The order of the levels of a potential that changes its power

In the continuum in three dimensions, H = −∇² + V(r) (ħ = 1, mass ½), with V(r) = 4√(1 + r). A level's label starts with its number of radial nodes plus one. In what order do the lowest levels come, and how short a proof does each step have?

Bounds are rounded outwards (lower ones down, upper ones up), and each staircase's heights away from the curve that it bounds, sometimes with an extra margin. Gaps between levels come from the printed numbers.

At a fixed energy ε, the reduced radial function obeys w″ = Qw, with Q = ℓ(ℓ + 1)/r² + (V − ε). By Sturm's theorem its zeros count the sector's levels below ε, and raising Q can only remove zeros. So a staircase above Q can prove that one level is below ε, and a staircase below Q that the next is above. The table lists consecutive levels from a validated integration, with the running number of states, not counting spin. It then gives the uncertified kinetic energy, the gap to the next level, between the middles of their intervals and relative to the lower one's kinetic energy, a separating ε, and the fewest steps found for the two staircases, with at most 60 each and round radii.

level | E between | states | ⟨T⟩ | gap | ε | steps
1s | 7.1069 and 7.1070 | 1 | 0.897 | 129% | 7.7 | 5 + 2
1p | 8.266 and 8.267 | 4 | 1.19 | 59% | 8.6 | 10 + 8
2s | 8.964 and 8.965 | 5 | 1.36 | 17% | 9.08 | 25 + 12
1d | 9.200 and 9.201 | 10 | 1.42 | 40% | 9.5 | 9 + 10
2p | 9.762 and 9.763 | 13 | 1.55 | 15% | 9.88 | 33 + 10
1f | 9.999 and 10.000 | 20 | 1.61 | 20% | 10.1 | 19 + 14
3s | 10.324 and 10.325 | 21 | 1.68 | 9.2% | 10.4 | 45 + 38
2d | 10.479 and 10.480 | 26 | 1.72 | 13% | 10.59 | 31 + 9
1g | 10.706 and 10.707 | 35 | 1.78 | – | – | –

Three of these pairs of staircases are written out below. On a step of height ±k², let a be k times its length. Then y = w′/w becomes k(y + k tanh a)/(k + y tanh a) for +k², and k(y − k tan a)/(k + y tan a) for −k². w starts at zero, and the last step adds a zero if it's entered with y < −k. A wall is an infinitely high step, which starts w at zero or ends the count. Each row gives the radius where a step ends, its height (proved in interval arithmetic), a, the new y and the zeros so far. The proof itself uses unrounded a and y.

For 1p < 8.6, Q = 2/r² − 8.6 + 4√(1 + r), and a staircase above Q must give at least one zero:
r | height | a | y | zeros
0.32 | wall | – | ∞ | 0
0.59 | 15.53 | 1.064 | 5.006 | 0
0.85 | 2.19 | 0.3848 | 2.476 | 0
1.1 | −0.39 | 0.1561 | 1.464 | 0
2.05 | −1.13 | 1.010 | −0.07140 | 0
2.5 | −0.79 | 0.4000 | −0.4629 | 0
2.95 | −0.42 | 0.2916 | −0.8368 | 0
3.7 | 0.22 | 0.3518 | −1.708 | 0
5.7 | 1.82 | 2.698 | 1.457 | 1
∞ | wall | – | – | 1

For 2s > 8.6, Q = 4√(1 + r) − 8.6, and a staircase below Q must give at most one zero:
r | height | a | y | zeros
0.62 | −4.61 | 1.331 | 0.5245 | 0
1.9 | −3.51 | 2.398 | 3.026 | 1
2.4 | −1.79 | 0.6690 | 0.7061 | 1
2.85 | −1.23 | 0.4991 | 0.07538 | 1
3.3 | −0.76 | 0.3923 | −0.2755 | 1
3.9 | −0.31 | 0.3341 | −0.5659 | 1
5 | 0.25 | 0.5500 | −0.7280 | 1
∞ | 1.19 | – | k ≈ 1.091 | 1

For 1d < 9.5, Q = 6/r² − 9.5 + 4√(1 + r), and a staircase above Q must give at least one zero:
r | height | a | y | zeros
0.82 | wall | – | ∞ | 0
1.3 | 4.82 | 1.054 | 2.803 | 0
1.75 | 0.12 | 0.1559 | 1.269 | 0
2.85 | −0.9 | 1.044 | −0.1093 | 0
3.4 | −0.59 | 0.4225 | −0.4857 | 0
3.9 | −0.25 | 0.2500 | −0.8157 | 0
4.7 | 0.33 | 0.4596 | −1.460 | 0
6.9 | 1.87 | 3.008 | 1.589 | 1
∞ | wall | – | – | 1

For 2p > 9.5, Q = 2/r² − 9.5 + 4√(1 + r), and a staircase below Q must give at most one zero:
r | height | a | y | zeros
0.49 | 3.71 | 0.9438 | 2.614 | 0
0.8 | −1.01 | 0.3115 | 1.246 | 0
2.75 | −2.29 | 2.951 | 1.829 | 1
3.2 | −1.49 | 0.5493 | 0.5643 | 1
3.5 | −1.11 | 0.3161 | 0.1870 | 1
3.8 | −0.86 | 0.2782 | −0.07361 | 1
4.2 | −0.6 | 0.3098 | −0.3317 | 1
4.6 | −0.27 | 0.2078 | −0.5099 | 1
5.3 | 0.06 | 0.1715 | −0.7244 | 1
∞ | 0.61 | – | k ≈ 0.7810 | 1

For 1f < 10.1, Q = 12/r² − 10.1 + 4√(1 + r), and a staircase above Q must give at least one zero:
r | height | a | y | zeros
0.86 | wall | – | ∞ | 0
1.25 | 11.581 | 1.327 | 3.918 | 0
1.5 | 3.581 | 0.4731 | 2.485 | 0
1.75 | 1.558 | 0.3120 | 1.787 | 0
1.95 | 0.452 | 0.1345 | 1.385 | 0
2.15 | −0.073 | 0.05404 | 1.073 | 0
2.35 | −0.404 | 0.1271 | 0.8156 | 0
2.6 | −0.605 | 0.1945 | 0.5490 | 0
3.2 | −0.73 | 0.5126 | 0.05004 | 0
3.5 | −0.635 | 0.2391 | −0.1420 | 0
3.8 | −0.505 | 0.2132 | −0.3092 | 0
4 | −0.405 | 0.1273 | −0.4165 | 0
4.3 | −0.242 | 0.1476 | −0.5602 | 0
4.6 | −0.067 | 0.07765 | −0.6979 | 0
4.9 | 0.116 | 0.1022 | −0.8380 | 0
5.3 | 0.368 | 0.2427 | −1.033 | 0
6 | 0.817 | 0.6327 | −1.465 | 0
7.8 | 1.964 | 2.523 | 2.541 | 1
∞ | wall | – | – | 1

For 3s > 10.1, Q = 4√(1 + r) − 10.1, and a staircase below Q must give at most two zeros:
r | height | a | y | zeros
0.4 | −6.11 | 0.9887 | 1.627 | 0
0.7 | −5.37 | 0.6952 | −0.1931 | 0
1.6 | −4.89 | 1.990 | 3.986 | 1
1.95 | −3.66 | 0.6696 | 0.9329 | 1
2.35 | −3.23 | 0.7189 | −0.4400 | 1
3.4 | −2.78 | 1.751 | 3.561 | 2
3.8 | −1.71 | 0.5231 | 1.092 | 2
4.2 | −1.34 | 0.4630 | 0.3496 | 2
4.5 | −0.98 | 0.2970 | 0.04205 | 2
4.9 | −0.72 | 0.3394 | −0.2531 | 2
5.3 | −0.39 | 0.2498 | −0.4600 | 2
5.8 | −0.07 | 0.1323 | −0.6443 | 2
6.8 | 0.33 | 0.5745 | −0.8279 | 2
∞ | 1.07 | – | k ≈ 1.034 | 2